Critical couplings of the well r/(1 + r)¹⁰, from Birman–Schwinger traces

In the continuum in three dimensions, H = −∇² − g v(r) (ħ = 1, mass ½), with v(r) = r/(1 + r)¹⁰. Bound states with ℓ = 0 appear at couplings g₁ < g₂ < …. Bound the first two from the sums Tₙ = Σⱼ gⱼ⁻ⁿ, then repeat for v multiplied by 1/(1 + r)² and for v multiplied by r/(1 + r).

Bounds are rounded outwards (lower ones down, upper ones up). Percentages come from the printed numbers.

At zero energy the reduced radial function obeys f″ = −g v f. Starting from f(∞) = 1, it is regular when the Jost function D(g), its value at r = 0, vanishes. With y = 1 + r and f = Σ(−g)ⁿfₙ, f₀ = 1, the step from v fₙ to fₙ₊₁ turns y^(−p) into y^(2−p)/((p − 1)(p − 2)). With D = Σ(−g)ⁿdₙ:

v f₀ = 1/y⁹ − 1/y¹⁰
f₁ = 1/(56y⁷) − 1/(72y⁸)
d₁ = 1/56 − 1/72 = 1/252 ≈ 0.003968254
v f₁ = 1/(56y¹⁶) − 2/(63y¹⁷) + 1/(72y¹⁸)
f₂ = 1/(11760y¹⁴) − 1/(7560y¹⁵) + 1/(19584y¹⁶)
d₂ = 1/11760 − 1/7560 + 1/19584 = 11/2878848 ≈ 3.820973×10⁻⁶
d₃ ≈ 1.620757×10⁻⁹, d₄ ≈ 3.851285×10⁻¹³, d₅ ≈ 5.843432×10⁻¹⁷

Decimals are shown rounded, and later steps use unrounded values. D is the determinant Π(1 − g/gⱼ) of a positive kernel, so T₁ = d₁, T₂ = d₁T₁ − 2d₂, and so on by Newton's identities:

T₂ = 1/63504 − 11/1439424 = 5/616896 ≈ 8.105094×10⁻⁶
T₃ = 5/155457792 − 11/725469696 + 2479/509843980800 = 3071/140467219200 ≈ 2.186275×10⁻⁸
T₄ ≈ 8.675695×10⁻¹¹ − 3.096934×10⁻¹¹ + 6.431576×10⁻¹² − 1.540514×10⁻¹² ≈ 6.067867×10⁻¹¹
T₅ ≈ 1.691517×10⁻¹³

Positivity means Tₙ^(−1/n) < g₁ < Tₙ₋₁/Tₙ. By Bonferroni's inequalities, the first zero of D cut off at order n is a lower bound for odd n and an upper one for even n. A validated node count gives 358.39505 < g₁ < 358.39506, and brackets give each printed bound's relative error, from the middle of that interval.

n | Tₙ^(−1/n) | Tₙ₋₁/Tₙ | zero at order n
1 | 252 (30%) | none | 252 (30%)
2 | 351.2 (2.0%) | 490 (37%) | 431 (20%)
3 | 357.62 (0.22%) | 371 (3.5%) | 355.1 (0.92%)
4 | 358.295 (0.028%) | 360.4 (0.56%) | 358.59 (0.054%)
5 | 358.380 (0.0042%) | 358.73 (0.093%) | 358.3879 (0.0020%)

Four traces also define a 2×2 Ritz problem, (T₁ − gT₂)(T₃ − gT₄) = (T₂ − gT₃)², or g² − 4599.080g + 1523492 = 0. Its roots G₁ ≈ 359.336 and G₂ ≈ 4239.7 give g₁ ≤ 359.34, 2.1 times closer than T₃/T₄, and g₂ ≤ 4240. Taking G₂⁻⁴ ≈ 3.09×10⁻¹⁵ out of T₄ raises that trace's bound from 358.2951 to g₁ ≥ 358.2997, which removes 4.6% of its error. Taking G₁⁻² ≈ 7.7446×10⁻⁶ out of T₂ gives g₂ ≥ 1665, which is 16% below the node count's g₂ ≈ 1975.2.

For v multiplied by 1/(1 + r)²:
v f₀ = 1/y¹¹ − 1/y¹²
f₁ = 1/(90y⁹) − 1/(110y¹⁰)
d₁ = 1/90 − 1/110 = 1/495 ≈ 0.002020202
v f₁ = 1/(90y²⁰) − 2/(99y²¹) + 1/(110y²²)
f₂ = 1/(30780y¹⁸) − 1/(18810y¹⁹) + 1/(46200y²⁰)
d₂ = 1/30780 − 1/18810 + 1/46200 = 23/23700600 ≈ 9.704396×10⁻⁷
d₃ = 587/2876423319000, d₄ ≈ 2.396757×10⁻¹⁴
T₂ = 1/245025 − 23/11850300 = 31/14483700 ≈ 2.140337×10⁻⁶
T₃ = 31/7169431500 − 23/11731797000 + 587/958807773000 = 2131/716146546500 ≈ 2.975648×10⁻⁹
T₄ ≈ 6.011410×10⁻¹² − 2.077068×10⁻¹² + 4.122685×10⁻¹³ − 9.587026×10⁻¹⁴ ≈ 4.250740×10⁻¹²
Then g² − 9109.371g + 5873316 = 0, so 696.44 ≤ g₁ ≤ 698.3 and, from T₂, 3343 ≤ g₂ ≤ 8412.

For v multiplied by r/(1 + r):
v f₀ = 1/y⁹ − 2/y¹⁰ + 1/y¹¹
f₁ = 1/(56y⁷) − 1/(36y⁸) + 1/(90y⁹)
d₁ = 1/56 − 1/36 + 1/90 = 1/840 ≈ 0.001190476
v f₁ = 1/(56y¹⁶) − 4/(63y¹⁷) + 71/(840y¹⁸) − 1/(20y¹⁹) + 1/(90y²⁰)
f₂ = 1/(11760y¹⁴) − 1/(3780y¹⁵) + 71/(228480y¹⁶) − 1/(6120y¹⁷) + 1/(30780y¹⁸)
d₂ = 1/11760 − 1/3780 + 71/228480 − 1/6120 + 1/30780 = 53/164094336 ≈ 3.229849×10⁻⁷
d₃ ≈ 3.789236×10⁻¹¹, d₄ ≈ 2.468546×10⁻¹⁵
T₂ = 1/705600 − 53/82047168 = 113/146512800 ≈ 7.712637×10⁻⁷
T₃ = 113/123070752000 − 53/137839242240 + 117127/1030348335744000 ≈ 6.473422×10⁻¹⁰
T₄ ≈ 7.706455×10⁻¹³ − 2.491066×10⁻¹³ + 4.510996×10⁻¹⁴ − 9.874185×10⁻¹⁵ ≈ 5.567747×10⁻¹³
Then g² − 15774.80g + 1.695556×10⁷ = 0, so 1157.66 ≤ g₁ ≤ 1160.2 and, from T₂, 5941 ≤ g₂ ≤ 14615.

In these two cases node counts give g₁ ≈ 696.61 and 1157.88, and g₂ ≈ 3951.0 and 6974.6, so g₂/g₁ goes from 5.51 to 5.67 and 6.02. Bargmann's 1/T₁ now falls short of g₁ by 29% and 27%, and T₂^(−1/2) by 1.9% and 1.7%.